Two-electron density-matrix bounds for H₂AlSH, (8e, 8o)

The model geometry is Cs, with these bond lengths in Å: Al–S 2.22; Al–H1, Al–H2 1.59; S–H3 1.35. Angles: H1–Al–S 120°, H3–S–Al 93°. Dihedral: H1–Al–S–H3 90°. H is the Coulomb Hamiltonian of 8 electrons in the 8 natural orbitals of a ¹A′ CASSCF/def2-SVP solution, with 12 inner orbitals (9 a′, 3 a″) kept full. This finite model is defined by its integrals in double precision, and its lower bounds say nothing about the continuum.

Orbitals (Cs labels; main atomic weights; outer means beyond the valence shells):
1 (a′): σ(Al–S); S 3p 55%, Al 3s 22%
2 (a′): σ(Al–H); H1/H2 1s 47%, Al 3s 18%, Al 3p 17%
3 (a″): σ(Al–H); H1/H2 1s 64%, Al 3p 34%
4 (a′): σ(S–H3); S 3p 62%, H3 1s 23%
5 (a′): σ*(Al–S, Al–H); Al 3s 40%, H1/H2 1s 31%
6 (a′): σ*(S–H3); H3 1s 32%, S 3p 26%, H1/H2 1s 12%, non-valence 12%
7 (a″): σ*(Al–H); Al 3p 51%, H1/H2 1s 34%, non-valence 12%
8 (a′): outer

The determinant Φ with occupations |22220000⟩ lies at −641.0130 hartree. E is H's lowest singlet eigenvalue, in millihartree (mEh) from there, and −E will be called the correlation energy. How closely does each positivity condition bound E, and what does it forbid?

Energy bounds are rounded outwards (lower ones down, upper ones up). The gaps and percentages that follow come from the printed numbers, and are rounded down where marked ≥.

⟨H⟩ is linear in the one- and two-electron density matrices (the moments), so its minimum under conditions that every state obeys is a lower bound, here certified in interval arithmetic. The minimizing moments are called the optimum. With annihilators a, occupations n = a†a and their total N, ⟨B†B⟩ ≥ 0 for any linear combination B of monomials aa (D), a†a† (Q) or a†a (G). For aaa (T1) or a†aa (T2), the three-electron terms cancel in ⟨B†B + BB†⟩ ≥ 0. The moments are spin-invariant, and obey the sum rules ⟨X(N − 8)⟩ = ⟨XS_z⟩ = 0 for X = 1 or a†a. So the 8 electrons form 10 singlet and 18 triplet pairs, as do the 8 holes. The 616 distinct moments fill blocks of these sizes.
operators | A′ | A″
D, Q, spin 0 | 24 | 12
D, Q, spin 1 | 16 | 12
G, spin 0 | 40 | 24
G, spin 1 | 40 | 24
T1, spin 1/2 | 94 | 74
T1, spin 3/2 | 26 | 30
T2, spin 1/2 | 288 | 224
T2, spin 3/2 | 120 | 104

H couples Φ by V = 99 mEh to a function with occupations |21121010⟩ that lies Δ = 1668 above it, so those two alone reach about Δ/2 − √(V² + Δ²/4) = −5.9. Full CI (924 ¹A′ functions) gives a state Ψ with the leading weights |22220000⟩ 0.959, |21121010⟩ 0.0058, |22200200⟩ 0.0040, |22022000⟩ 0.0034, |22201100⟩ 0.0032, |22021100⟩ 0.0023 and occupations 1.987, 1.981, 1.974, 1.974, 0.031, 0.025, 0.015, 0.012. Ψ proves E ≤ −55.9423 and is numerically exact, so a lower bound's gap to that is its own slack. Among cheaper upper bounds, CISD (87 functions) gives −54.32, CISDT (299 functions) gives −54.41 and CISDTQ (625 functions) gives −55.9254.

In the ladder, Pauli caps each spin orbital at one electron. An eigenvalue is the least value of a condition's mean square over B with coefficients of norm 1, and the last column has those below −10⁻⁵ of the next two conditions, at each optimum.
conditions | E ≥ | gap | gap over −E | seconds | eigenvalues
D | −2871 | 2815.0577 | 5032% | 0.1 | Q −3.0, G −12
D+Pauli | −2550 | 2494.0577 | 4458% | 0.1 | Q −1.0, G −6.0
DQ | −132.4 | 76.4577 | 137% | 0.1 | G −0.34, T1 −0.075
DG | −60.36 | 4.4177 | 7.9% | 0.2 | Q −0.019, T1 −0.019
DQG | −58.16 | 2.2177 | 4.0% | 0.2 | T1 −0.0027, T2 −0.0062
DQG+T1 | −56.329 | 0.3867 | 0.69% | 0.5 | T2 −0.0012
DQG+T2 | −55.9611 | 0.0188 | 0.034% | 3.7 | –
DQG+T1+T2 | −55.9611 | 0.0188 | 0.034% | 4.5 | –

D alone lets orbital 4 [σ(S–H3)] hold 3.65 electrons, and Pauli closes 11% of the D gap.

The D+Pauli optimum violates Q, for example on orbital 4 [σ(S–H3)]. For B = a†₄↑a†₄↓, B†B = (1−n₄↑)(1−n₄↓) = 1 − n₄↑ − n₄↓ + n₄↑n₄↓ has the mean 0.010 in Ψ, but −0.934 in that optimum. In all, Q closes 97% of the D+Pauli gap. Imposing this inequality alone gives E ≥ −2245, or 13% of the gain from Q.

The DQ optimum violates G, for example on orbital 4 [σ(S–H3)]. For B = a†₄↑a₄↓, B†B = (1−n₄↑)n₄↓ = n₄↓ − n₄↑n₄↓ has the mean 0.003 in Ψ, but −0.020 in that optimum. In all, G closes 97% of the DQ gap. Imposing this inequality alone gives E ≥ −129.5, or 3.9% of the gain from G.

The DG optimum violates Q, for example on orbitals 3 [σ(Al–H)], 4 [σ(S–H3)] and 6 [σ*(S–H3)]. Take B₁ = a†₆↑a†₆↓, B₂ = a†₄↑a†₄↓ and B₃ = a†₃↑a†₃↓.
rounded mean of | Ψ | DG
B₁†B₁ = (1−n₆↑)(1−n₆↓) = 1 − n₆↑ − n₆↓ + n₆↑n₆↓ | 0.9807 | 0.9817
B₂†B₂ = (1−n₄↑)(1−n₄↓) = 1 − n₄↑ − n₄↓ + n₄↑n₄↓ | 0.0100 | 0.0073
B₃†B₃ = (1−n₃↑)(1−n₃↓) = 1 − n₃↑ − n₃↓ + n₃↑n₃↓ | 0.0082 | 0.0053
B₁†B₂ = a₆↓a₆↑a†₄↑a†₄↓ = a†₄↑a†₄↓a₆↓a₆↑ | −0.0639 | −0.0737
B₁†B₃ = a₆↓a₆↑a†₃↑a†₃↓ = a†₃↑a†₃↓a₆↓a₆↑ | −0.0196 | −0.0203
B₂†B₃ = a₄↓a₄↑a†₃↑a†₃↓ = a†₃↑a†₃↓a₄↓a₄↑ | 0.0001 | −0.0071
For B = B₁ + 7B₂ + 6B₃, the last column gives ⟨B†B⟩ = 0.9817 + 49×0.0073 + 36×0.0053 − 14×0.0737 − 12×0.0203 − 84×0.0071 = −0.3416, against 0.6445 in Ψ. In all, Q closes 50% of the DG gap. Imposing this 3×3 block alone gains next to nothing. All of Q on these 3 orbitals gains next to nothing.

The DQG optimum violates T1, for example on orbitals 3 [σ(Al–H)], 4 [σ(S–H3)], 6 [σ*(S–H3)] and 8 [outer]. Take B₁ = a₈↑a₄↑a₃↓ and B₂ = a₆↑a₄↑a₃↓ (braces are anticommutators).
rounded mean of | Ψ | DQG
{B₁†, B₁} = n₃↓n₄↑n₈↑ + (1−n₃↓)(1−n₄↑)(1−n₈↑) = 1 − n₃↓ − n₄↑ − n₈↑ + n₃↓n₄↑ + n₃↓n₈↑ + n₄↑n₈↑ | 0.0022 | 0.0016
{B₂†, B₂} = n₃↓n₄↑n₆↑ + (1−n₃↓)(1−n₄↑)(1−n₆↑) | 0.0030 | 0.0001
{B₁†, B₂} = [n₃↓n₄↑ − (1−n₃↓)(1−n₄↑)]a†₈↑a₆↑ = −(1 − n₃↓ − n₄↑)a†₈↑a₆↑ | 0.0011 | 0.0019
In the last column the cross term's size exceeds the Cauchy–Schwarz limit √(0.0016×0.0001) = 0.0004. For B = B₁ − B₂, ⟨B†B + BB†⟩ = 0.0016 + 0.0001 − 2×0.0019 = −0.0021, against 0.0030 in Ψ. In all, T1 closes 83% of the DQG gap. Imposing this 2×2 block alone gains next to nothing. All of T1 on these 4 orbitals gains next to nothing.

The DQG optimum violates T2, for example on orbitals 1 [σ(Al–S)], 3 [σ(Al–H)], 4 [σ(S–H3)], 6 [σ*(S–H3)] and 8 [outer]. Take B₁ = a†₄↓a₃↑a₁↑, B₂ = a†₈↓a₆↑a₃↑ and B₃ = a†₁↓a₄↑a₃↑.
rounded mean of | Ψ | DQG
{B₁†, B₁} = n₁↑n₃↑(1−n₄↓) + (1−n₁↑)(1−n₃↑)n₄↓ = n₄↓ + n₁↑n₃↑ − n₁↑n₄↓ − n₃↑n₄↓ | 0.0117 | 0.0128
{B₂†, B₂} = n₃↑n₆↑(1−n₈↓) + (1−n₃↑)(1−n₆↑)n₈↓ | 0.0098 | 0.0077
{B₃†, B₃} = (1−n₁↓)n₃↑n₄↑ + n₁↓(1−n₃↑)(1−n₄↑) | 0.0049 | 0.0022
{B₁†, B₂} = −[n₃↑ + (1−n₃↑)]a†₁↑a†₈↓a₆↑a₄↓ = −a†₁↑a†₈↓a₆↑a₄↓ | 0.0022 | 0.0020
{B₁†, B₃} = [n₃↑ + (1−n₃↑)]a†₁↑a†₁↓a₄↓a₄↑ = a†₁↑a†₁↓a₄↓a₄↑ | 0.0045 | 0.0044
{B₂†, B₃} = [n₃↑ + (1−n₃↑)]a†₁↓a†₆↑a₈↓a₄↑ = a†₁↓a†₆↑a₈↓a₄↑ | 0.0036 | 0.0042
For B = B₁ + B₂ − 3B₃, the last column gives ⟨B†B + BB†⟩ = 0.0128 + 0.0077 + 9×0.0022 + 2×0.0020 − 6×0.0044 − 6×0.0042 = −0.0073, against 0.0214 in Ψ. In all, T2 closes 99.2% of the DQG gap. Imposing this 3×3 block alone gains next to nothing. All of T2 on these 5 orbitals gives E ≥ −58.04, or 5.5% of the gain from T2.

T2 closes 95% of the DQG+T1 gap. Its eigenvalue −0.0012 at that optimum belongs to B = 0.32 n₆↑a₄↑ − 0.24 n₄↓a₄↑ − 0.23 n₆↓a₆↑ + 0.20 n₆↓a₄↑ − 0.18 a†₆↑a₅↑a₄↑ + …

The optima's moments, here and above, are uncertified. In this selection, n with no arrow counts both spins, and S is an orbital's spin.
rounded mean of | Ψ | DQG+T1+T2 | DQG+T1 | DQG | DQ
n₁ | 1.987 | 1.987 | 1.987 | 1.986 | 1.944
n₂ | 1.981 | 1.981 | 1.981 | 1.980 | 1.963
n₃ | 1.974 | 1.974 | 1.974 | 1.974 | 1.973
n₄ | 1.974 | 1.974 | 1.974 | 1.974 | 1.934
n₅ | 0.031 | 0.031 | 0.031 | 0.031 | 0.043
n₆ | 0.025 | 0.025 | 0.025 | 0.026 | 0.053
n₇ | 0.015 | 0.015 | 0.015 | 0.016 | 0.027
n₈ | 0.012 | 0.012 | 0.013 | 0.014 | 0.062
a†₆↑a†₆↓a₄↓a₄↑ | −0.064 | −0.064 | −0.066 | −0.071 | −0.141
a†₅↑a†₅↓a₃↓a₃↑ | −0.058 | −0.058 | −0.059 | −0.064 | −0.078
a†₇↑a†₇↓a₃↓a₃↑ | −0.043 | −0.043 | −0.043 | −0.047 | −0.088
S₂·S₃ | −0.006 | −0.006 | −0.006 | −0.005 | −0.011
S₅·S₆ | −0.006 | −0.006 | −0.005 | −0.004 | −0.007

So −55.9611 ≤ E ≤ −55.9423. CISD provably holds at least 54.32/58.16 ≥ 93.3% of the correlation energy by DQG, and 54.32/55.9611 ≥ 97.0% by DQG+T1+T2.